Three strictly correlated electrons in a nanocrystal of 14 cubes

In continuous space, the density ρ is constant on unit cubes, listed with their lowest corners: A (1,1,0) 0.15, B (0,0,1) 0.1, C (1,0,1) 0.1, D (1,1,1) 0.2, E (1,2,1) 0.4, F (2,2,1) 0.2, G (1,0,2) 0.15, H (0,1,2) 0.15, J (1,1,2) 0.25, K (0,2,2) 0.2, L (1,2,2) 0.25, M (0,1,3) 0.2, P (1,1,3) 0.45, Q (1,2,3) 0.2. Pairs at distance d repel with w = 1/√(d² + 1). V is the least mean repulsion of any plan, a joint distribution of the 3 positions with density ρ.

Bounds on V are rounded outwards (lower ones down, upper ones up), and the constant κ is rounded up. Gaps come from the printed numbers.

With ∫rρ = (4.05, 5.4, 7.05) and ∫r²ρ = 37.00, the mean d² of a pair is at most (37.00 − 95.27/3) ≈ 5.24, which would need a fixed centre of mass. As w is falling and convex in d², V ≥ 1.200.

A plan on cell centres becomes a continuous one, with the same distances, when all particles slide together across their cells. This one gives V ≤ 1.372:
probability | cells | d² | repulsion, rounded
0.05 | AJQ | 4, 10, 2 | 0.4472 + 0.3015 + 0.5774 = 1.3261
0.1 | ALP | 5, 9, 2 | 0.4082 + 0.3162 + 0.5774 = 1.3018
0.1 | BEP | 5, 6, 5 | 0.4082 + 0.3780 + 0.4082 = 1.1944
0.05 | CEP | 4, 5, 5 | 0.4472 + 0.4082 + 0.4082 = 1.2636
0.05 | CHL | 3, 5, 2 | 0.5000 + 0.4082 + 0.5774 = 1.4856
0.1 | DKP | 3, 4, 3 | 0.5000 + 0.4472 + 0.5000 = 1.4472
0.1 | DLM | 2, 5, 3 | 0.5774 + 0.4082 + 0.5000 = 1.4856
0.15 | EGQ | 5, 4, 5 | 0.4082 + 0.4472 + 0.4082 = 1.2636
0.1 | EJM | 2, 6, 2 | 0.5774 + 0.3780 + 0.5774 = 1.5328
0.1 | FHP | 6, 6, 2 | 0.3780 + 0.3780 + 0.5774 = 1.3334
0.1 | FJK | 3, 5, 2 | 0.5000 + 0.4082 + 0.5774 = 1.4856

For a lower bound, take any plan and round each coordinate up or down at random, independently and without bias, to a mesh of spacing h. That adds a variance of h²/6 on average, so if w″ ≤ κ the repulsion rises by at most κh²/6 for each pair and axis, or 3κh²/2 in all. Here w″ peaks at d² = 1.5, and κ = 0.203 suffices. Whatever the plan, each cell's weight goes equally to its corners, giving node occupations m. So for any potential u on the nodes, the rounded plan costs at least the mesh bound, Σmu + min(repulsion − Σu), minimized over all their configurations. For h = 1, with an optimal u rounded:
y = 1, z = 0, x = 1, 2: m = 0.01875, 0.01875; u = 0.047, 0.026
y = 2, z = 0, x = 1, 2: m = 0.01875, 0.01875; u = 0.084, 0.063
y = 0, z = 1, x = 0, 1, 2: m = 0.0125, 0.025, 0.0125; u = 0, 0.079, 0.058
y = 1, z = 1, x = 0, 1, 2: m = 0.0125, 0.06875, 0.05625; u = 0.111, 0.238, 0.208
y = 2, z = 1, x = 1, 2, 3: m = 0.09375, 0.11875, 0.025; u = 0.283, 0.262, 0.1
y = 3, z = 1, x = 1, 2, 3: m = 0.05, 0.075, 0.025; u = 0.176, 0.17, 0.048
y = 0, z = 2, x = 0, 1, 2: m = 0.0125, 0.04375, 0.03125; u = 0.079, 0.16, 0.142
y = 1, z = 2, x = 0, 1, 2: m = 0.03125, 0.11875, 0.0875; u = 0.225, 0.397, 0.366
y = 2, z = 2, x = 0, 1, 2, 3: m = 0.04375, 0.18125, 0.1625, 0.025; u = 0.268, 0.52, 0.465, 0.197
y = 3, z = 2, x = 0, 1, 2, 3: m = 0.025, 0.10625, 0.10625, 0.025; u = 0.166, 0.33, 0.298, 0.12
y = 0, z = 3, x = 1, 2: m = 0.01875, 0.01875; u = 0.158, 0.138
y = 1, z = 3, x = 0, 1, 2: m = 0.04375, 0.15, 0.10625; u = 0.206, 0.383, 0.354
y = 2, z = 3, x = 0, 1, 2: m = 0.06875, 0.2125, 0.14375; u = 0.261, 0.472, 0.43
y = 3, z = 3, x = 0, 1, 2: m = 0.025, 0.08125, 0.05625; u = 0.162, 0.285, 0.257
y = 1, z = 4, x = 0, 1, 2: m = 0.025, 0.08125, 0.05625; u = 0.089, 0.181, 0.166
y = 2, z = 4, x = 0, 1, 2: m = 0.025, 0.10625, 0.08125; u = 0.132, 0.226, 0.203
y = 3, z = 4, x = 1, 2: m = 0.025, 0.025; u = 0.14, 0.118
Rounded down, Σmu is 0.886 and the minimum is 0.2714, with particles at (1, 2, 1), (1, 1, 3) and (2, 3, 3).

Finer meshes, with upper bounds from sliding plans across cells of side h (the best of which stands for V in gap/V), give
h | nodes | mesh bound | 3κh²/2, rounded up | V ≥ | V ≤ | gap/V | time
1 | 49 | 1.157 | 0.305 | 0.852 | 1.372 | 40% | 0.05 s
1/2 | 229 | 1.236 | 0.077 | 1.159 | 1.289 | 10% | 1 s
None of these lower bounds beats the first one, from the moments.

Averages over the finest plan (uncertified):
one electron in | the others' centre | nearest neighbour
A, around (1.5, 1.5, 0.5) | (1.2, 1.9, 2.9) | 2.3
B, around (0.5, 0.5, 1.5) | (1.7, 2.2, 2.5) | 2.1
C, around (1.5, 0.5, 1.5) | (1.3, 2.2, 2.7) | 2.2
D, around (1.5, 1.5, 1.5) | (1.2, 2.0, 3.0) | 1.9
E, around (1.5, 2.5, 1.5) | (1.2, 1.5, 2.9) | 1.9
F, around (2.5, 2.5, 1.5) | (1.0, 1.6, 2.7) | 2.0
G, around (1.5, 0.5, 2.5) | (1.4, 2.4, 2.4) | 1.9
H, around (0.5, 1.5, 2.5) | (1.8, 2.0, 2.3) | 1.8
J, around (1.5, 1.5, 2.5) | (1.2, 2.1, 2.2) | 1.7
K, around (0.5, 2.5, 2.5) | (1.8, 1.6, 2.4) | 1.9
L, around (1.5, 2.5, 2.5) | (1.2, 1.3, 2.1) | 1.7
M, around (0.5, 1.5, 3.5) | (1.6, 2.0, 1.8) | 1.8
P, around (1.5, 1.5, 3.5) | (1.3, 1.9, 1.8) | 1.9
Q, around (1.5, 2.5, 3.5) | (1.3, 1.6, 2.0) | 1.9